Testing a local energy checked on a grid for a quartic potential in three dimensions

(a) A particle in three dimensions has H = −∇² + V with V = r⁴/2 + 2r² + r/2 (ħ²/2m = 1). E₀ is its lowest energy. The ground state has no node, so work among radial states. Here ∇²ψ = ψ″ + 2ψ′/r, with weight r². Let C be the least value of Hξ/ξ at r = 1/2, 1, 3/2 and 2, where ξ > 0 has −ξ′/ξ = 5r/3. Prove or refute the claim E₀ ≥ C.
(b) As in (a), with V = 2r⁴ + 2r² + r/2 and −ξ′/ξ = r²/2 + 2r.

Bounds are rounded outwards (lower ones down, upper ones up), and in the proof C is rounded towards E₀. Gaps and percentages come from the rounded numbers as printed.

(a) The local energy is r⁴/2 + 2r² + r/2 + 5 − 25r²/9 = r⁴/2 − 7r²/9 + r/2 + 5, with the values
  r = 1/2: 1/32 − 7/36 + 1/4 + 5 = 1465/288
  r = 1: 1/2 − 7/9 + 1/2 + 5 = 47/9
  r = 3/2: 81/32 − 7/4 + 3/4 + 5 = 209/32
  r = 2: 8 − 28/9 + 1 + 5 = 98/9
so C = 1465/288 < 5.087. But as r → 0 it tends to 5, which is lower, so Barta's inequality with ξ does not give C.

For real W(r), integrating ‖ψ′ + Wψ‖² by parts gives H = A†A + U, with A = d/dr + W and U = V + div W − W², where div W = W′ + 2W/r (it is enough to treat ψ that vanish near r = 0). As A†A ≥ 0, E₀ ≥ inf U, and a number lies under U if the difference can be written with no negative term. With W = ar, U = r⁴/2 + (2 − a²)r² + r/2 + 3a, and inf U is largest near a = 1.77. For W = 7r/4,
  div W = 21/4 and W² = 49r²/16
  U = r⁴/2 − 17r²/16 + r/2 + 21/4
  U − 129/25 = r⁴/2 − 17r²/16 + r/2 + 9/100 = r(r − 7/8)²(r/2 + 7/8) + (11/128)(r − 1)² + r/512 + 13/3200 ≥ 0
so E₀ ≥ 129/25 = 5.16. That exceeds C, so the claim is true here.

Upper bound. The mean energy of any trial state is at least E₀. The state ψ = e^(−a²r²/2) has ⟨rⁿ⁺²⟩/⟨rⁿ⟩ = (n + 3)/(2a²) and ⟨r⟩ = 2/(√π·a), and kinetic energy 3a²/2. So ⟨H⟩ = 3a²/2 + 15/(8a⁴) + 3/a² + 1/(√π·a), which has a minimum near a = 1.38, and a = 11/8 gives E₀ ≤ 363/128 + 7680/14641 + 192/121 + 8/(11√π) < 5.358.

So 5.160 ≤ E₀ ≤ 5.358, a gap of 3.7% of the zero-point energy. Numerically (uncertified) E₀ ≈ 5.3508. On the same scale the lower bound misses it by 3.6%, and the upper by 0.13%. C ≈ 5.0868 lies below the numerical E₀ by 4.9% of that scale.

(b) The local energy is 2r⁴ + 2r² + r/2 + (2r + 6) − (r⁴/4 + 2r³ + 4r²) = 7r⁴/4 − 2r³ − 2r² + 5r/2 + 6, with the values
  r = 1/2: 7/64 − 1/4 − 1/2 + 5/4 + 6 = 423/64
  r = 1: 7/4 − 2 − 2 + 5/2 + 6 = 25/4
  r = 3/2: 567/64 − 27/4 − 9/2 + 15/4 + 6 = 471/64
  r = 2: 28 − 16 − 8 + 5 + 6 = 15
so C = 25/4 = 6.25. But as r → 0 it tends to 6, which is lower, so Barta's inequality with ξ does not give C.

With W = kr² + br + a, U = (2 − k²)r⁴ − 2bkr³ + (−2ak − b² + 2)r² + (−2ab + 4k + 1/2)r + 3b − a² + 2a/r, and inf U is largest near a = 0.142, b = 1.57 and k = 0.762. For W = 3r²/4 + 25r/16 + 5/32,
  div W = 3r + 75/16 + 5/(16r) and W² = 9r⁴/16 + 75r³/32 + 685r²/256 + 125r/256 + 25/1024
  U = 23r⁴/16 − 75r³/32 − 173r²/256 + 771r/256 + 4775/1024 + 5/(16r)
  r(U − 3271/512) = 23r⁵/16 − 75r⁴/32 − 173r³/256 + 771r²/256 − 1767r/1024 + 5/16 = (r − 1)²[(23/16)r(r − 1/2)² + (63/32)(r − 361/1008)² + 11681/516096] + (425/4096)(r − 3/5)² ≥ 0
so E₀ ≥ 3271/512 > 6.388. That exceeds C, so the claim is true here.

Upper bound. The state ψ = e^(−a²r²/2) has ⟨rⁿ⁺²⟩/⟨rⁿ⟩ = (n + 3)/(2a²) and ⟨r⟩ = 2/(√π·a), and kinetic energy 3a²/2. So ⟨H⟩ = 3a²/2 + 15/(2a⁴) + 3/a² + 1/(√π·a), which has a minimum near a = 1.58, and a = 8/5 gives E₀ ≤ 96/25 + 9375/8192 + 75/64 + 5/(8√π) < 6.509.

So 6.388 ≤ E₀ ≤ 6.509, a gap of 1.9% of the zero-point energy. Numerically (uncertified) E₀ ≈ 6.4787. On the same scale the lower bound misses it by 1.4%, and the upper by 0.47%. C = 6.25 lies below the numerical E₀ by 3.5% of that scale.